A donor in a parabolic well and a perpendicular magnetic field

The confinement has ω_z = 2, and B = 3 lies along z. In effective atomic units and without spin, H = ½(p + A)² + 2z² − 1/r, with A = (−1.5y, 1.5x, 0). Enclose E, the lowest level with L_z = m = −1 and odd parity under z → −z, in the 3D continuum.

Bounds, including intermediate ones, are rounded outwards (lower ones down, upper ones up), and each ε up to which W ≥ 0 is proved is rounded down. Gaps and percentages come from the printed numbers.

In this sector H = H₀ − 1/r with H₀ = ½p² + 1.125ρ² + 2z² − 1.5, where ρ² = x² + y². Its transverse frequency is 1.5. Its spectrum in the sector starts at E₀ = 2·1.5 + 1.5·2 − 1.5 = 4.5.

Dropping the harmonic terms leaves the Coulomb level n = 3, so E ≥ −1/18 − 1.5. By the diamagnetic inequality in the half-space z > 0, 0.095(p + A)² − 1/r ≥ −0.125/0.19. The rest of H is at least 3.9149, so E ≥ 3.2570. The tangent 1.125ρ² ≥ 1.4981 − 0.49875/ρ² turns |m| = 1 into 0.05 and n into 2.05, so dropping the well in z, E ≥ −0.1209. Giving 0.065p² to the attraction puts its level n = 3 at −(1/18)/0.13. Then H₀ − 0.065p² starts at 6·√0.87 − 1.5 ≥ 4.0964. Together, E ≥ 3.6690. From above, the trial function r² e^(−λr) with nℓ = 3d has ⟨H⟩ = 0.5λ² − (1/3)λ − 1.5 + 21/λ², and λ = 2.6 gives E ≤ 4.1199.

To prove E ≥ ε, show that H − ε has no negative eigenvalue. For a share t of the kinetic energy, write H − ε = [t(p² + λ²)/2 − 1/r] + W. The bracket is diagonal in the Sturmians, which are Coulomb functions with the common exponent λ and ⟨1/r⟩ = 1. Its entries are tλn − 1, with n = radial nodes + ℓ + 1, so only the first few are negative. If W ≥ 0, then W ≥ WP(PWP)⁻¹PW for any projector P (Aronszajn), and with P on a few Sturmians that leaves a finite matrix. For one function φ, with w = ⟨s, Wφ⟩ on each Sturmian s, the determinant changes sign, so that one negative eigenvalue is lifted, if ⟨φ, Wφ⟩ + Σw²/(tλn − 1) < 0. Sturmians left out of a table have w = 0.

Take t = 0.1058, λ = 3 and ε = 3.6976. Then H₀ − 0.0529p² starts at 6·√0.8942 − 1.5 ≥ 4.1737. That is at least ε + tλ²/2 = 4.1737, so W ≥ 0. For the single Sturmian φ with nℓ = 3d,
  Wφ = [8.0478/r − 9.6976 + 1.125ρ² + 2z²]φ.
The table has each operator's element between s and φ at λ = 1. By scaling, w is their sum with the weights −9.6976/3 ≈ −3.23253, 1.125/3³ ≈ 0.0416667 and 2/3³ ≈ 0.0740741, plus 8.0478 for s = φ.
s (nℓ) | overlap | ρ² | z² | w | tλn − 1 | w²/(tλn − 1)
3d | 3 | 24 | 18 | 0.6835 | −0.0478 | −9.773
4d | −√6/2 | −12√6 | −9√6 | 1.101 | 0.2696 | 4.496
5d | 0 | 24√21/7 | 18√21/7 | 1.528 | 0.587 | 3.977
5g | 0 | −30√14/7 | 30√14/7 | 0.5197 | 0.587 | 0.4601
6d | 0 | −6√14/7 | −9√14/14 | −0.3118 | 0.9044 | 0.1075
6g | 0 | 6√35/7 | −6√35/7 | −0.1643 | 0.9044 | 0.02985
The last column and ⟨φ, Wφ⟩ = 0.6835 add up to −0.019 < 0. That lifts the bracket's only negative entry, so E ≥ 3.6976.

Now P takes all Sturmians with n ≤ N. The upper bound is Rayleigh–Ritz's in the same shells, with its own λ, and both are checked in interval arithmetic.
N | functions | λ | t | lower | upper | gap/binding | seconds, given λ
3 | 1 | 3 | 0.106 | 3.696 | 4.12 | 0.53 | 0.01
4 | 2 | 4 | 0.0724 | 3.698 | 3.85 | 0.19 | 0.02
5 | 4 | 3.5 | 0.08686 | 3.7014 | 3.748 | 0.058 | 0.01
7 | 9 | 3.5 | 0.08678 | 3.70222 | 3.7077 | 0.0069 | 0.02
9 | 16 | 3.5 | 0.08677 | 3.702317 | 3.70272 | 5.1e-4 | 0.02
12 | 30 | 3.5 | 0.08677 | 3.702317 | 3.7023428 | 3.2e-5 | 0.03
16 | 56 | 6 | 0.0379 | 3.70233924 | 3.70233951 | 3.4e-7 | 0.02
λ and t are only roughly tuned in each row, so a row can do worse than an earlier bound. The binding energy obeys 0.79766049 ≤ E₀ − E ≤ 0.79766076, and relative gaps use its lower end. The earlier lower bounds fall short of the best upper one by 659% (free atom), 56% (diamagnetic inequality), 479% (tangent), 4.2% (shared kinetic energy) and 0.59% (one-function projection).

Keeping only the lowest angular momenta, at N = 12 and the same λ, with t searched afresh:
max ℓ | its weight in ψ at N = 16 (uncertified) | lower | upper
2 | 0.9860 | 3.7019 | 3.755
4 | 0.0138 | 3.702317 | 3.70328
6 | 1.3e-4 | 3.702317 | 3.702354
8 | 1.0e-6 | 3.702317 | 3.7023429

At N = 12 and λ = 3.5, a small t leaves more Sturmians with tλn < 1, and a large t makes W ≥ 0 fail sooner:
t | 1/(tλ) | W ≥ 0 is proved up to ε = | lower
0.009 | 31.7 | 4.4178 | none found
0.02 | 14.3 | 4.3171 | none found
0.05 | 5.71 | 4.0418 | 3.70153
0.08677 | 3.29 | 3.702317 | 3.702317
0.17 | 1.68 | 2.9250 | 2.924

The best Ritz function's moments (uncertified), with the first trial's in brackets, are ⟨1/r⟩ ≈ 0.815 (0.867), ⟨ρ²⟩ ≈ 1.23 (1.18) and ⟨z²⟩ ≈ 0.712 (0.888).

Other levels, bounded the same way:
sector | level | lower | upper | level − E ≥ | ≤
m = 0, even in z | 1 | 0.86656 | 0.86657 | −2.83578 | −2.83576
m = 0, odd in z | 1 | 3.45939 | 3.45941 | −0.24295 | −0.24292
m = −1, even in z | 1 | 1.51481 | 1.51482 | −2.18753 | −2.18751

The sector's lowest level of H + gρ² is concave in g, and its slope is the mean ⟨ρ²⟩. So the chords between lower bounds at ±g and E ≤ 3.70233951 enclose that mean.
g | lower at g | lower at −g | mean ≥ | ≤
0.3 | 4.05051197 | 3.30786374 | 1.16 | 1.32
0.03 | 3.73895108 | 3.66527387 | 1.220 | 1.236
0.003 | 3.70602054 | 3.69865339 | 1.2270 | 1.2288
The magnetic moment is −dE/dB = 0.5 − 0.75⟨ρ²⟩, so it lies between −0.4216 and −0.4202.